Relaxation rate of a birth–death process with saturable gain

A count n = 0, 1, 2, … rises by one at rate b(n) = n + 6(n + 1)/(n + 3) (division + saturable gain) and falls by one at rate d(n) = 4n + 4n/(n² + 25) (decay + substrate-inhibited removal). Bound the generator's gap Δ, with no cut-off on n.

Bounds are rounded outwards (lower ones down, upper ones up), and the constant B in Hardy's inequality is rounded up. Percentages come from the printed bounds.

For any observable f, the differences f(n+1) − f(n) decay under a tridiagonal matrix whose row n is −d(n), a(n) = b(n) + d(n+1), −b(n+1). Constants drop out, so its lowest level is Δ. A positive trial vector with successive ratios v(n) gives Chen's Barta-type bound Δ ≥ inf κ(n), κ = a(n) − d(n)/v(n−1) − b(n+1)v(n).
With v = 1, κ = (3n⁶ + 27n⁵ + 215n⁴ + 1237n³ + 4248n² + 15502n + 16800)/[(n + 4)(n + 3)(n² + 2n + 26)(n² + 25)], and runs 28/13, 2.52, 2.68, 2.75, 2.80, 2.83, …. Its least value is at n = 0, so Δ ≥ 28/13.

From π(n+1)/π(n) = b(n)/d(n+1), the equilibrium π runs 0.528, 0.254, 0.123, 0.056, 0.024, 0.0097, 0.0038, …, with median 0. Hardy's inequality gives Δ ≥ 1/(4B), where B is the largest product of a tail's probability and the resistance Σ1/(πb) between it and the median. From the unrounded π, the largest is 0.4721 × 0.9472 for n ≥ 1. So Δ ≥ 1/(4 × 0.448) ≥ 0.558.

To force κ ≥ x, take p(n) = b(n+1)v(n) from the pivots p(n) = a(n) − x − b(n)d(n)/p(n−1). Long values of b, d and a are shown to five digits, but used unrounded:
n | b | d | a | p at x = 2.47, rounded down | at 2.48, up
0 | 2 | 0 | 80/13 | 3.683 | 3.674
1 | 4 | 54/13 | 356/29 | 5.294 | 5.274
2 | 5.6 | 240/29 | 1526/85 | 6.728 | 6.686
3 | 7 | 210/17 | 959/41 | 8.067 | 7.978
4 | 58/7 | 672/41 | 1004/35 | 9.381 | 9.184
5 | 9.5 | 20.4 | 4135/122 | 10.76 | 10.32
6 | 32/3 | 1488/61 | 4334/111 | – | 11.36
7 | 11.8 | 1050/37 | 44.160 | – | 12.21
8 | 142/11 | 2880/89 | 49.249 | – | 12.56
9 | 14 | 1926/53 | 54.32 | – | 11.34
10 | 196/13 | 40.32 | 59.378 | – | 3.292
11 | 113/7 | 3234/73 | 64.427 | – | −155.2
As p(5) ≥ b(6), continue with v = 1. Then κ(6 + j) − 2.47 ≥ (53j⁶ + 2385j⁵ + 45411j⁴ + 477467j³ + 2933546j² + 10167338j + 15502980)/[100(j + 10)(j + 9)(j² + 14j + 74)(j² + 12j + 61)] ≥ 0, so Δ ≥ 2.47. The pivot −155.2 shows that a finite block has a level at or below 2.48, so Δ ≤ 2.48.

The same two tests, with x optimized:
pivots kept | tail v | Δ ≥ | Δ ≤ | width over the best upper bound | seconds
2 | 1 | 2.33 | 4.12 | 72% | 0.4
5 | 1 | 2.465 | 2.69 | 9.1% | 0.4
7 | 1 | 2.4758 | 2.527 | 2.1% | 0.4
9 | 1 | 2.47770 | 2.4874 | 0.39% | 0.4
11 | 1 | 2.47797 | 2.4796 | 0.066% | 0.4
14 | 1 | 2.47801 | 2.47810 | 0.0036% | 0.4
16 | 1 | 2.47801 | 2.47803 | <0.001% | 0.4

So 2.47801 ≤ Δ ≤ 2.47803, a width of under 0.001% of the upper bound. Hardy reaches 23% of that bound, and v = 1 reaches 87%. The test function n has ⟨b⟩/Var n ≈ 3.51/1.41, about 1.00 times that bound (uncertified).